Sturm sequences for a spin-1 condensate of nine atoms

Three boson modes hold 9 atoms with n₊ = n₋, and H = Un₀n₊ + δn₊ + g(a₊†a₋†a₀² + h.c.). Enclose the two lowest levels E₀ and E₁ for
  (a) U = 3, δ = −6, g = 1
  (b) U = −2, δ = −1, g = 2
  (c) U = −2, δ = −6, g = 1
  (d) U = 2, δ = 4, g = 3

Bounds are rounded outwards (lower ones down, upper ones up), and square roots are rounded up. Percentages come from the rounded numbers as printed, and are rounded up.

(a) In the states with n₊ = k, for k = 0 to 4, H is tridiagonal, and the squared element from k to k + 1 is cₖ = g²(k + 1)²(9 − 2k)(8 − 2k). The diagonal is d = (0, 15, 18, 9, −12), and c = (72, 168, 180, 96). With √c ≤ (8.5, 13, 13.5, 9.8), Gershgorin gives E₀ ≥ −21.8. Gaussian elimination writes H − E as a sum of squares, weighted by the pivots q₀ = d₀ − E and qₖ₊₁ = dₖ₊₁ − E − cₖ/qₖ. By Sylvester's law of inertia, as many are negative as there are levels below E. They are exact fractions, shown rounded:
E | pivots (rounded) | levels below E
−16.9 | 16.90, 27.64, 28.82, 19.65, 0.02 | 0
−16.8 | 16.80, 27.51, 28.69, 19.53, −0.12 | 1
−6.1 | 6.10, 9.30, 6.03, −14.76, 0.61 | 1
−6 | 6.00, 9.00, 5.33, −18.75, −0.88 | 2
So −16.9 < E₀ < −16.8 and −6.1 < E₁ < −6. E₁ − E₀ is 10.8 to within 1.0%.

(b) The diagonal is d = (0, −15, −22, −21, −12), and c = (288, 672, 720, 384). With √c ≤ (17, 26, 26.9, 19.6), Gershgorin gives E₀ ≥ −74.9.
E | pivots (rounded) | levels below E
−61 | 61.00, 41.28, 22.72, 8.31, 2.79 | 0
−60 | 60.00, 40.20, 21.28, 5.17, −26.26 | 1
−32 | 32.00, 8.00, −74.00, 20.73, 1.48 | 1
−31 | 31.00, 6.71, −91.15, 17.90, −2.45 | 2
So −61 < E₀ < −60 and −32 < E₁ < −31. E₁ − E₀ is 29 to within 3.5%.

(c) The diagonal is d = (0, −20, −32, −36, −32), and c = (72, 168, 180, 96). With √c ≤ (8.5, 13, 13.5, 9.8), Gershgorin gives E₀ ≥ −59.3.
E | pivots (rounded) | levels below E
−52.6 | 52.60, 31.23, 15.22, 4.77, 0.49 | 0
−52.5 | 52.50, 31.13, 15.10, 4.58, −0.45 | 1
−36.2 | 36.20, 14.21, −7.62, 23.82, 0.17 | 1
−36.1 | 36.10, 14.11, −7.81, 23.15, −0.05 | 2
So −52.6 < E₀ < −52.5 and −36.2 < E₁ < −36.1. E₁ − E₀ is 16.4 to within 0.7%.

(d) The diagonal is d = (0, 18, 28, 30, 24), and c = (648, 1512, 1620, 864). With √c ≤ (25.5, 38.9, 40.3, 29.4), Gershgorin gives E₀ ≥ −51.2.
E | pivots (rounded) | levels below E
−39 | 39.00, 40.38, 29.56, 14.20, 2.14 | 0
−38 | 38.00, 38.95, 27.18, 8.39, −40.93 | 1
−12 | 12.00, −24.00, 103.00, 26.27, 3.11 | 1
−11 | 11.00, −29.91, 89.55, 22.91, −2.71 | 2
So −39 < E₀ < −38 and −12 < E₁ < −11. E₁ − E₀ is 27 to within 3.8%.